Quantum Max Cut on a polyhedron of 6 triangles and 6 quadrilaterals, with weights

On 11 qubits, hᵢⱼ = (1 − SWAPᵢⱼ)/2 projects on a singlet. Bound the top eigenvalue λ of Σ w hᵢⱼ over the 21 edges:
w = 3 on 1–4, 1–10, 3–4, 3–8, 4–5, 4–7, 5–10, 7–8, 8–9, 8–11, 9–10, 10–11
w = 2 on 4–8, 4–10, 8–10
w = 1 on 1–2, 2–3, 2–11, 5–6, 6–7, 6–9

Bounds are rounded outwards (lower ones down, upper ones up). Percentages come from the printed bounds, and the share of λ that the cut achieves is rounded down.

Any state's score bounds λ from below. A maximum cut, {1,3,5,7,9,11} | {2,4,6,8,10}, misses 4–8, 4–10, 8–10, and scores 42/2 as a product state. Singlets on the matching 1–2, 3–8, 4–7, 5–10, 6–9 leave 1/4 on the other edges, and score 11 + 37/4 = 20.25.

From above, a star of d edges has Σh ≤ (d+1)/2, so the positive parts of 2⟨h⟩ − 1 form a fractional matching. Its dual, yᵢ + yⱼ ≥ w with y = 3 on {4,8,10} and 1 on {2,6} (0 elsewhere), gives λ ≤ (48 + 11)/2 = 29.5.

Squares of Hermitian operators are nonnegative, and expand by h² = h and {hᵢⱼ, hᵢₖ} = (hᵢⱼ + hᵢₖ − hⱼₖ)/2. Images are under the 12 symmetries generated by (3 11)(4 10)(7 9), (1 3)(5 7)(8 10) and (1 5)(2 6)(3 7)(9 11).
  (2 − (h₁,₂ + h₂,₃ + h₂,₁₁))² = 4 − 2(h₁,₂ + h₂,₃ + h₂,₁₁) − 0.5(h₁,₃ + h₁,₁₁ + h₃,₁₁), weight 53, 2 images
  (5 − 2(h₁,₄ + h₃,₄ + h₄,₅ + h₄,₇))² = 25 − 10(h₁,₄ + h₃,₄ + h₄,₅ + h₄,₇) − 2(h₁,₃ + h₁,₅ + h₁,₇ + h₃,₅ + h₃,₇ + h₅,₇), weight 3, 3 images
  (8 − 3(h₁,₄ + h₃,₄ + h₄,₅ + h₄,₇) − (h₄,₈ + h₄,₁₀))² ≤ 64 − 22.5(h₁,₄ + h₃,₄ + h₄,₅ + h₄,₇) − 8.5(h₄,₈ + h₄,₁₀) − 1.5(h₁,₁₀ + h₃,₈ + h₅,₁₀ + h₇,₈) − 0.5h₈,₁₀ (non-edges dropped), weight 12, 3 images
The weighted sum is ≥ 0, with constant 2×53×4 + 3×3×25 + 3×12×64 = 2953. Dropping non-edges, each coefficient of −h should reach 106w:
  1–2, 2–3, 2–11, 5–6, 6–7, 6–9: 53×2 = 106
  12 edges like 1–4: 3×10 + 12×22.5 + 12×1.5 = 318
  4–8, 4–10, 8–10: 2×12×8.5 + 12×0.5 = 210, short by 2 each
Since h ≤ 1, λ ≤ (2953 + 6)/106 < 27.9151.

Diagonalization certifies 26.1789 ≤ λ ≤ 26.1790. Measured from the lower end, the stars are 13% off and these squares 6.6%. At level k of a hierarchy, a semidefinite program finds the best sum of squares of degree-k polynomials in Paulis or swaps:
  Pauli level 1 (10 moments): λ ≤ 39.0001, 49% off
  swap level 1 (116 moments): λ ≤ 26.3927, 0.82% off
  Pauli level 2 (116 moments, 0.1 s): λ ≤ 26.3125, 0.51% off
  swap level 1 plus products of two edges (537 moments, 2 s): λ ≤ 26.1790, <0.001% off

Uncertified ⟨h⟩ at swap level 1 (in brackets, the top eigenstate), for one edge of each symmetry class: 0.64 (0.62) on 1–2, 0.61 (0.61) on 1–4, 0.10 (0.08) on 4–8.

Total spin 11/2 scores 0. For each lower total spin S, the top eigenvalue, and its bound from swap level 1 with ⟨hS²⟩ = S(S+1)⟨h⟩ imposed:
  S = 9/2, irrep [10,1], dimension 11 − 1 = 10: x/2 ≈ 9.723, where x² − 25x + 108 = 0; bound 9.818
  S = 7/2, irrep [9,2], dimension 55 − 11 = 44: 17.405; bound 17.641
  S = 5/2, irrep [8,3], dimension 165 − 55 = 110: 23.049; bound 23.311
  S = 3/2, irrep [7,4], dimension 330 − 165 = 165: 24.936; bound 25.270
  S = 1/2, irrep [6,5], dimension 462 − 330 = 132: 26.179; bound 26.360
Only S = 1/2 has a bound reaching λ.

By the printed squares alone, the cut achieves 21/27.9151 ≥ 75.2% of λ.